18 strictly correlated electrons in a power-law cloud

In continuous three-dimensional space, 18 electrons have a density ρ ∝ (1 + r²/4)⁻⁵. Pairs at distance d repel with w = exp(−d/5)/d. V is the least mean repulsion of any plan, a joint distribution of the 18 positions with density ρ.

Bounds on V are rounded outwards (lower ones down, upper ones up), and percentages come from the printed numbers unless stated otherwise.

A first bound uses only ∫r²ρ = 18·2.4 = 43.2. As Σ_{i<j} d² = 18Σ|r_i|² − |Σr_i|², the mean d² of the 153 pairs is at most (2/17)·43.2 ≈ 5.08, and since w is falling and convex in d², V is at least 153 times w at that d²: V ≥ 43.2.

Upper bounds. The mean number N(r) within r is 1, 2, … at r = 0.457, 0.595, 0.702, 0.796, 0.883, 0.967, 1.05, 1.13, 1.22, 1.31, 1.41, 1.52, 1.65, 1.79, 1.98, 2.23, 2.66. Cut ρ into 1800 thin shells of equal weight, deal them into 100 equally likely configurations, optimize each one's angles and rotate it at random. Placing electrons at N(r) = t, 1 + t, 2 + t, … for 0 < t < 1 gives V ≤ 64.835, the zigzag t, 2 − t, 2 + t, 4 − t, 4 + t, … gives 64.753, and annealing the deal gives 64.716 (25 s).

Lower bounds. Suppose w ≥ g = u(r) + u(r′) + Σ_{l≤L} K_l(r, r′) P_l(cos θ) at all radii and mutual angles θ, where each kernel K_l is positive semidefinite. Summed over all pairs and self-pairs, its term is a sum of squared multipole moments, which average at least those of ρ (zero for l > 0). So V ≥ 17∫ρu + ½∬ρρK₀ − ½Σ∫ρK_l(r, r). A semidefinite program finds g in 20 radial splines, and interval arithmetic checks it everywhere, lowering it slightly where needed. Gaps to the best plan are relative to its repulsion:
L | unknowns | V ≥ | gap | time | g at r = r′ = 1.2
0 | 210 | 41.059 | 37% | 6 s | 0.258
1 | 420 | 59.115 | 8.7% | 12 s | 0.418 + 0.245 cos θ
2 | 630 | 62.887 | 2.8% | 14 s | 0.471 + 0.327 cos θ + 0.113 P₂
3 | 840 | 64.374 | 0.53% | 19 s | 0.507 + 0.395 cos θ + 0.191 P₂ + 0.070 P₃
4 | 1050 | 64.627 | 0.14% | 25 s | 0.523 + 0.426 cos θ + 0.234 P₂ + 0.101 P₃ + 0.028 P₄
6 | 1470 | 64.628 | 0.14% | 28 s | 0.524 + 0.428 cos θ + 0.238 P₂ + 0.105 P₃ + 0.030 P₄ + 0.002 P₅
Terms of g under 0.0005 in size are left out.

So 64.628 ≤ V ≤ 64.716. What follows is uncertified. In the best plan, multipole fluctuations account for 9% of the unrounded gap (l = 1), 13% (l = 2), 9% (l = 3) and 3% (l = 4). The rest is any other l, w − g on the plan's pairs, and discretization.

The bound's derivative approximates the Kantorovich potential v = δV/δρ; a trap −v would balance the repulsion. The last three columns are averages over the best plan, for an electron at r and for the count within r:
r | N(r) | ρ | v − v(3.7) | outward force | distance to nearest neighbour | count's variance
0.26 | 0.20 | 2.7 | 10.1 | 2.5 | 0.82 | 0.2
0.38 | 0.60 | 2.4 | 9.73 | 3.3 | 0.83 | 0.2
0.65 | 2.49 | 1.8 | 8.63 | 4.7 | 0.84 | 0.5
0.83 | 4.39 | 1.3 | 7.76 | 5.0 | 0.86 | 0.3
0.98 | 6.16 | 0.99 | 7.00 | 5.0 | 0.92 | 0.3
1.1 | 7.59 | 0.78 | 6.41 | 4.9 | 0.97 | 0.4
1.3 | 9.85 | 0.50 | 5.47 | 4.5 | 1.1 | 0.7
1.5 | 11.81 | 0.31 | 4.61 | 4.0 | 1.1 | 0.8
1.7 | 13.39 | 0.19 | 3.86 | 3.5 | 1.2 | 0.4
2.1 | 15.54 | 0.071 | 2.62 | 2.7 | 1.5 | 0.5
3 | 17.41 | 0.0080 | 0.829 | 1.5 | 2.2 | 0.2
3.7 | 17.79 | 0.0017 | 0 | 0.96 | 2.7 | 0.2

How closely the rounded series for g follow w at r = r′ = 1.2:
θ | w | L = 1 | L = 2 | L = 4 | L = 6
15° | 2.998 | 0.655 | 0.889 | 1.245 | 1.258
30° | 1.422 | 0.630 | 0.825 | 1.072 | 1.078
45° | 0.906 | 0.591 | 0.730 | 0.853 | 0.855
60° | 0.656 | 0.541 | 0.620 | 0.654 | 0.654
75° | 0.511 | 0.481 | 0.510 | 0.509 | 0.508
90° | 0.420 | 0.418 | 0.415 | 0.417 | 0.416
105° | 0.359 | 0.355 | 0.341 | 0.358 | 0.358
120° | 0.317 | 0.296 | 0.293 | 0.317 | 0.317
150° | 0.271 | 0.206 | 0.258 | 0.268 | 0.269
180° | 0.258 | 0.173 | 0.257 | 0.258 | 0.257

Each program's dual is a relaxed pair distribution. In any plan 18 + 2⟨Σ_{i<j} P_l(cos θ)⟩ is a mean square, but these distributions need to keep it nonnegative only for l ≤ L:
l | L = 1 | L = 2 | L = 4 | L = 6 | plan
1 | 0.1 | 0.1 | 0.4 | 0.3 | 0.3
2 | −129 | 1.2 | 0.5 | 0.5 | 0.4
3 | 42 | −124 | 2.6 | 2.8 | 2.1
4 | 122 | 123 | 9 | 8 | 8
5 | −11 | 5 | −5 | 1.1 | 2.6
6 | −59 | 94 | 73 | 69 | 71